Weighted cluster bounds for the ionic Hubbard model on a two-dimensional net with triangles, four-rings, hexagons and four sites per cell at n = 1

Spin-½ electrons move on an infinite two-dimensional lattice with sites A, B, C and D in each cell. Each cell's bonds, with the far end's cell offset in brackets, are of five types:
  α: A–B, A–B(1,0)
  β: A–D
  γ: B–C, C–B(1,0)
  δ: B–D, D–B(1,0)
  ζ: D–C(0,1)
Coordination numbers are 3 for A and C, 6 for B, and 4 for D.

  H = −Σ_bonds t T_ij + Σ_sites [U d_i + ε n_i],

with T_ij = Σ_σ (c†_iσ c_jσ + h.c.), n_i = n_i↑ + n_i↓ and d_i = n_i↑ n_i↓. Here t = 1 and U = 6; ε = 1 on A; ε = −1 on B, C and D. There is n = 1 electron per site, and e is the ground-state energy per site. How well do clusters of 2 to 7 sites, and stars, bound e from below?

Bounds are rounded outwards (lower ones down, upper ones up), and levels are rounded down unless marked “about”. Unless stated otherwise, gaps and percentages come from the printed numbers.

Single bonds. Sharing each site's terms equally among its bonds writes H − μ Σ n_i, with μ = 4, as a sum of two-site operators h.
  α, 2 per cell (1 = A, 2 = B): h = −T_12 + 2 d_1 + d_2 − n_1 − (5/6) n_2. With N = 0 to 4 electrons the lowest levels are 0, −11/12 − (1/12)√145 ≥ −1.9202, −3.2319, −7/3 and −2/3.
  β, 1 per cell (1 = A, 2 = D): h = −T_12 + 2 d_1 + 1.5 d_2 − n_1 − 1.25 n_2. The levels are 0, −1.125 − 0.125√65 ≥ −2.1328, −3.5827, −1.625 − 0.125√73 ≥ −2.6931 and −1.
  γ, 2 per cell (1 = B, 2 = C): h = −T_12 + d_1 + 2 d_2 − (5/6) n_1 − (5/3) n_2. The levels are 0, −7/3, −3.8986, −2.25 − (1/12)√145 ≥ −3.2535 and −2.
  δ, 2 per cell (1 = B, 2 = D): h = −T_12 + d_1 + 1.5 d_2 − (5/6) n_1 − 1.25 n_2. The levels are 0, −25/24 − (1/24)√601 ≥ −2.0632, −3.5573, −1.875 − (1/24)√577 ≥ −2.8759 and −5/3.
  ζ, 1 per cell (1 = D, 2 = C): h = −T_12 + 1.5 d_1 + 2 d_2 − 1.25 n_1 − (5/3) n_2. The levels are 0, −35/24 − (1/24)√601 ≥ −2.4799, −4.2275, −2.625 − (1/24)√577 ≥ −3.6259 and −7/3.
A cell has ⟨Σ n_i⟩ = 4, so e ≥ [2 × (−3.2319) − 3.5827 + 2 × (−3.8986) + 2 × (−3.5573) − 4.2275 + 4 × 4]/4 ≥ −3.2965.

Stars. Give each site its own terms, with μ = 2.5, and half of each of its bonds. Its neighbours then enter through a single orbital 2, with hopping ½√(Σt²).
  A: Σt² = 3 × 1², so h = −√0.75 T_12 + 6 d_1 − 1.5 n_1, with lowest level −2.4022 at N = 2.
  B: Σt² = 6 × 1², so h = −√1.5 T_12 + 6 d_1 − 3.5 n_1, with lowest level −2.75 − 0.25√73 ≥ −4.8861 at N = 2.
  C: Σt² = 3 × 1², so h = −√0.75 T_12 + 6 d_1 − 3.5 n_1, with lowest level −2.5 − 0.5√13 ≥ −4.3028 at N = 2.
  D: Σt² = 4 × 1², so h = −T_12 + 6 d_1 − 3.5 n_1, with lowest level −4.5126 at N = 2.
So e ≥ [−2.4022 − 4.8861 − 4.3028 − 4.5126 + 2.5 × 4]/4 ≥ −1.5260.

Upper bounds come from trial states. Uncorrelated sites, filled at random so as to minimize just the on-site terms, have energy −0.5. A Hartree–Fock state (local spins up to 0.42, a net spin of 0.04 per site) gives e ≤ −1.0410. Separate strips holding 7/8 of the bonds, in matrix-product states of bond dimension 120, give e ≤ −1.0607. A gap is the distance from a lower bound to −1.0607, relative to the energy −0.5 + 1.0607 = 0.5607 gained over the uncorrelated sites.

Anderson's clusters. Averaging a ground state over the lattice's symmetries keeps its energy and gives equivalent terms equal means. So if a cluster operator h has the same total coefficient, for each type of term, as one cell of H − μ Σ n_i, then 4e − 4μ = ⟨h⟩, which is at least the lowest level λ of h over all sectors of particle number and Sᶻ. Each bound has its own best μ, and a cluster's means refer to a mixture of the lowest states of h with the right density. Several clusters (I, II, …) may share h, and then their λ add. In equal sharing, each of them counts once for every symmetric copy that it has per cell. The table gives the lower bound on e when each total is shared equally, and when the shares are optimized. Sites are named by position, so B10 is site B of cell (1,0).
row | sites | shape | bonds | largest sector | equal weights | optimized | gap | seconds
(a) | A00 B00 D00; D00 B01 C01 | triangle; path | 1α 1β 1δ; 1γ 1ζ | 9 | −2.0964 | −2.0535 | 177% | <0.1
(b) | A00 B00 C00 D00; A00 B00 D00 C01 | triangle, one dangling site; triangle, one dangling site | 1α 1β 1γ 1δ; 1α 1β 1δ 1ζ | 36 | −2.0374 | −1.7846 | 129% | 0.2
(c) | A00 B00 D00 C01; D00 B01 C01 B11 | triangle, one dangling site; star | 1α 1β 1δ 1ζ; 2γ 1ζ | 36 | −2.0080 | −1.8064 | 133% | 0.1
(d) | A00 B00 C00 D00 C01 | triangle, two dangling sites | 1α 1β 1γ 1δ 1ζ | 100 | −1.7557 | −1.7485 | 123% | <0.1
(e) | A00 B00 D00 B01 C01 | triangle, two dangling sites | 1α 1β 1γ 1δ 1ζ | 100 | −2.0156 | −2.0088 | 169% | 0.1
(f) | A00 B00 C00 D00 C01 B10 | two triangles, two 4-rings, one dangling site | 2α 1β 2γ 2δ 1ζ | 400 | −1.4135 | −1.4112 | 63% | 0.3
(g) | A00 B00 C00 D00 C01 A10 B10 | two triangles, two 4-rings, two dangling sites | 3α 1β 2γ 2δ 1ζ | 1225 | −1.4742 | −1.3920 | 59% | 2
(h) | D00 A01 B01 C01 D01 C02 B11 | two triangles, two 4-rings, two dangling sites | 2α 1β 2γ 2δ 2ζ | 1225 | −1.3806 | −1.3073 | 44% | 1
With equal weights (e) and (g) each lose to some smaller cluster.

Number the sites as listed, from 1. Row (a) has bonds α 12, β 13, δ 23 in I and γ 23, ζ 13 in II. Its optimized weights, at μ = 2.54, round to
  h on I = −2 T_12 − T_13 − 2 T_23 + 6 d_1 + 4.23 d_2 + 5.29 d_3 − 1.54 n_1 − 2.39 n_2 − 2.91 n_3.
  h on II = −2 T_23 − T_13 + 1.77 d_2 + 6 d_3 + 0.71 d_1 − 1.15 n_2 − 3.54 n_3 − 0.63 n_1.
With 0, 1, 2, … electrons the lowest levels are about 0.00, −5.73, −10.187, −10.186, −7.65, −3.70, 1.84 on I; 0.00, −4.86, −7.63, −8.188, −8.185, −6.09, −2.16 on II. The proved minima give e ≥ [−10.1869 − 8.1884 + 2.54 × 4]/4 ≥ −2.0539. A separate certificate, not shown, has less rounded coefficients, and its own minima over all particle numbers give −2.0535.

Row (d) has bonds α 12, β 14, γ 23, δ 24, ζ 45. Its optimized weights, at μ = 3.68, round to
  h = −2 T_12 − T_14 − 2 T_23 − 2 T_24 − T_45 + 6 d_1 + 6 d_2 + 4.26 d_3 + 1.74 d_5 + 6 d_4 − 2.68 n_1 − 4.68 n_2 − 3.02 n_3 − 1.66 n_5 − 4.68 n_4.
The levels are about 0.00, −8.06, −14.70, −17.96, −20.20, −21.714, −21.714, −20.81, −18.21, −14.44, −9.44. The proved minimum gives e ≥ [−21.7145 + 3.68 × 4]/4 ≥ −1.7487. A separate certificate with less rounded coefficients gives −1.7485.

Row (f) has bonds α 12 16, β 14, γ 23 36, δ 24 46, ζ 45. Its optimized weights, at μ = 3.897, round to
  h = −2(T_12 + T_16)/2 − T_14 − 2(T_23 + T_36)/2 − 2(T_24 + T_46)/2 − T_45 + 6 d_1 + 6(d_2 + d_6)/2 + 3.629 d_3 + 2.371 d_5 + 6 d_4 − 2.897 n_1 − 4.897(n_2 + n_6)/2 − 2.68 n_3 − 2.217 n_5 − 4.897 n_4.
The levels are about 0.00, −6.50, −11.90, −15.05, −17.56, −19.50, −21.233, −21.230, −21.233, −20.29, −17.93, −15.07, −11.18. The proved minimum gives e ≥ [−21.2333 + 3.897 × 4]/4 ≥ −1.4114. A separate certificate with less rounded coefficients gives −1.4112.

Row (h) has bonds α 23 27, β 25, γ 34 47, δ 35 57, ζ 14 56. In its certificate, at μ = 3.3, h is the sum over rows of the coefficient times the average of the operators.
operators | equal share | mean at equal shares (uncertified) | optimized coefficient, rounded
T_ij on ζ bonds, total −1:
  T_14 | 1/2 | 0.56 | −0.67
  T_56 | 1/2 | 0.80 | −0.33
d_i on C, total 6:
  d_4 | 1/2 | 0.23 | 5.94
  d_6 | 1/2 | 0.06 | 0.06
d_i on D, total 6:
  d_1 | 1/2 | 0.04 | 0.97
  d_5 | 1/2 | 0.12 | 5.03
n_i on C, total −4.3:
  n_4 | 1/2 | 1.14 | −4.16
  n_6 | 1/2 | 1.03 | −0.14
n_i on D, total −4.3:
  n_1 | 1/2 | 1.02 | −0.95
  n_5 | 1/2 | 0.98 | −3.35
The terms that leave no choice add −2(T_23 + T_27)/2 − T_25 − 2(T_34 + T_47)/2 − 2(T_35 + T_57)/2 + 6 d_2 + 6(d_3 + d_7)/2 − 2.3 n_2 − 4.3(n_3 + n_7)/2.
The levels are about 0.00, −5.72, −10.90, −14.28, −16.08, −17.55, −18.20, −18.429, −18.431, −18.31, −17.95, −16.96, −14.22, −10.85, −6.40. The proved minimum gives e ≥ [−18.4306 + 3.3 × 4]/4 ≥ −1.3077. A separate certificate with less rounded coefficients gives −1.3073. Equal weights let ⟨T_56⟩ exceed ⟨T_14⟩ by 0.24, and the optimum brings both to about 1.03.

Reweighting (h) gains 0.0733, or 23% of its gap at equal weights. By the unrounded bounds of separate runs, reweighting only d_i gives 26% of that gain, only n_i gives 5% and only T_ij gives 3%. Reweighting all but d_i gives 12%, all but n_i gives 33% and all but T_ij gives 89%.

The gap 0.2466 of (h) splits among the terms of H by the difference of their uncertified means:
term | coefficient per site | mean in the bound | in the best trial state | part of the gap
T_ij on α bonds | −0.5 | 0.7306 | 0.4310 | 0.150
T_ij on β bonds | −0.25 | 0.5445 | 1.1648 | −0.155
T_ij on γ bonds | −0.5 | 0.6893 | 0.7410 | −0.026
T_ij on δ bonds | −0.5 | 0.5243 | 0.2782 | 0.123
T_ij on ζ bonds | −0.25 | 1.0340 | 0.0000 | 0.259
d_i on A | 1.5 | 0.0462 | 0.0281 | −0.027
d_i on B | 1.5 | 0.0925 | 0.1330 | 0.061
d_i on C | 1.5 | 0.1504 | 0.1059 | −0.067
d_i on D | 1.5 | 0.1251 | 0.0893 | −0.054
n_i on A | 0.25 | 0.8763 | 0.8423 | −0.009
n_i on B | −0.25 | 0.9932 | 1.0568 | −0.016
n_i on C | −0.25 | 1.0832 | 1.0643 | 0.005
n_i on D | −0.25 | 1.0473 | 1.0366 | 0.003

Result: −1.3073 ≤ e ≤ −1.0607, a gap of 44%. The lower bound comes from the separate certificate for row (h). The best mean-field energy found, −1.0410, is too high by 0.0197 to 0.2663.